Free energy of the spin-½ XY ferromagnet in a field on the triangle-centred kagome lattice with two types of bond at T = 6

The infinite triangle-centred kagome lattice has sites A to E in each cell (x,y). With a bare letter meaning cell 0, the bonds of type 1 are the translates of B–C, B–C(−1,0), B–E, B–E(0,−1), C–E and C–E(1,−1); those of type 2 are the translates of A–B, A–C(−1,0), A–E(0,−1), B–D, C–D and D–E. Each site has Pauli matrices X, Y, Z, and H is the sum of −XᵢXⱼ − YᵢYⱼ over bonds of type 1, −2 XᵢXⱼ − 2 YᵢYⱼ over bonds of type 2 and −2 Zᵢ over sites. Bound f = −T ln tr e^(−H/T) per site.

Bounds are rounded outwards (lower ones down, upper ones up). Gaps and their scale Δ come from the printed numbers, and Δ is rounded up.

Cover the lattice with copies of a tile of N sites. The product of their Gibbs states gives Nf ≤ −T ln tr e^(−H_tile/T) + ⟨cut bonds⟩ (Gibbs–Bogoliubov). For a lower bound, put bonds related by H's symmetries in one class, and divide each coupling in the tile by the share of its class that the tiles keep. H is then the mean of that tiling's symmetric images, and as f is concave in H, Nf is at least the scaled tile's free energy.

The tile 1 = A, 2 = B, 3 = C, 4 = D, 5 = E has these levels, with Sᶻ = ΣZᵢ/2.
Sᶻ = ±1/2: −13.708, −8.457, 2 − 4√2, −1.606, 0.447, 2, 3.262, 4.997, 2 + 4√2, 9.066
Sᶻ = ±3/2: on ↑↑↑↑↓, ↑↑↑↓↑, ↑↑↓↑↑, ↑↓↑↑↑, ↓↑↑↑↑, [0, −4, −2, −2, 0; −4, 0, −4, −4, 0; −2, −4, 0, −2, 0; −2, −4, −2, 0, −4; 0, 0, 0, −4, 0] gives −9.609, −2.267, 2, 4, 5.876
Sᶻ = ±5/2: 0
These are without the field, which adds −4 Sᶻ.
With them unrounded, the trace is e^(2.62) + e^(2.60) + e^(1.95) + e^(1.74) + e^(5/3) + … ≈ 72.963, and the cut bonds average zero, so f ≤ −5.1479. Scaling 1–2, 2–4, 3–4, 4–5 by 3/2 and 2–3, 2–5, 3–5 by 2 makes the trace e^(4.05) + e^(3.62) + e^(3.39) + e^(2.67) + e^(2.00) + … ≈ 177.7, so f ≥ −6.2162.

These are the bounds from the tiles found to keep the most squared coupling, with times that leave out that search.
N | bonds kept | f ≥ | f ≤ | time
5 | 7 of 12 | −6.2162 | −5.1479 | 0.03 s
10 | 16 of 24 | −5.9932 | −5.2307 | 0.2 s

Now order the sites by y, then x, then letter. Give each a shield, a few earlier sites, and let h be its bonds to earlier sites plus its field. By strong subadditivity, f is at least the mean over sites of ⟨h⟩ − T[S(site and shield) − S(shield)]. Each term alone is at least −T ln λmax(R), where R is e^(−h/T) traced over the site.
A has the earlier neighbours C(−1,0), E(0,−1), and R has eigenvalues 2.112, 2.547, 2.651, 3.086. Its shield then grows by E(1,−1), E(−1,0).
B has the earlier neighbours A, C(−1,0), E(0,−1), and R has eigenvalues 2.183, 2.188, 2.321, 2.372, 2.432, 2.510, 2.870, 2.890. Its shield then grows by E(1,−1).
C has the earlier neighbours B, E(1,−1), and R has eigenvalues 2.112, 2.215, 2.240, 2.343. Its shield then grows by E(2,−1), E(−1,0).
D has the earlier neighbours C, B, and R has eigenvalues 2.112, 2.547, 2.651, 3.086. Its shield then grows by E(−1,0), E(2,−1).
E has the earlier neighbours D, C, B, and R has eigenvalues 2.183, 2.188, 2.321, 2.372, 2.432, 2.510, 2.870, 2.890. Its shield then grows by E(−1,0).
So −(6/5) ln(3.086 × 2.890 × 2.343 × 3.086 × 2.890) gives f ≥ −6.28. The Markov entropy decomposition instead minimizes that mean over density matrices that agree wherever their images under H's symmetries overlap, with shields grown to k sites. Its gap to the best tiling's f ≤ −5.2307 is given relative to Δ = 1.44, the most that the best lower bound lets f lie below −T ln 2.
k | unknown averages | f ≥ | gap/Δ | time
2 | 21 | −5.6573 | 30% | 0.3 s
3 | 90 | −5.6270 | 28% | 0.3 s
4 | 420 | −5.5905 | 25% | 1 s

These are some uncertified averages in the density matrices that attain those bounds, with a dash where none of them holds the sites.
average | k = 2 | k = 3 | k = 4
⟨XX⟩ on B, C | 0.294 | 0.282 | 0.257
⟨XX⟩ on A, B | 0.368 | 0.359 | 0.352
⟨Z⟩ on A | 0.232 | 0.233 | 0.234
⟨Z⟩ on B | 0.225 | 0.227 | 0.230
⟨XX⟩ on A, E(1,−1) | – | 0.133 | 0.041
⟨XX⟩ on C(−1,0), E(1,−1) | – | 0.107 | 0.045
⟨XX⟩ on E(0,−1), E(1,−1) | – | 0.246 | 0.043
⟨XX⟩ on B, E(1,−1) | 0.551 | 0.368 | 0.080
⟨XX⟩ on B, E(2,−1) | – | 0.197 | 0.085

With translations as the only lattice symmetry, k = 3 gives −5.6685. For comparison, the high-temperature series −T ln 2 − 8T⁻¹ − (52/5)T⁻² + (109/3)T⁻³ is no bound. It is set beside the bounds on f here.
T | k = 3 ≥ | tiles ≤ | series
24 | −16.989 | −16.906 | −16.984
12 | −9.046 | −8.866 | −9.036
6 | −5.627 | −5.230 | −5.613
3 | −4.643 | −3.892 | −4.556
3/2 | −4.559 | −3.518 | −0.230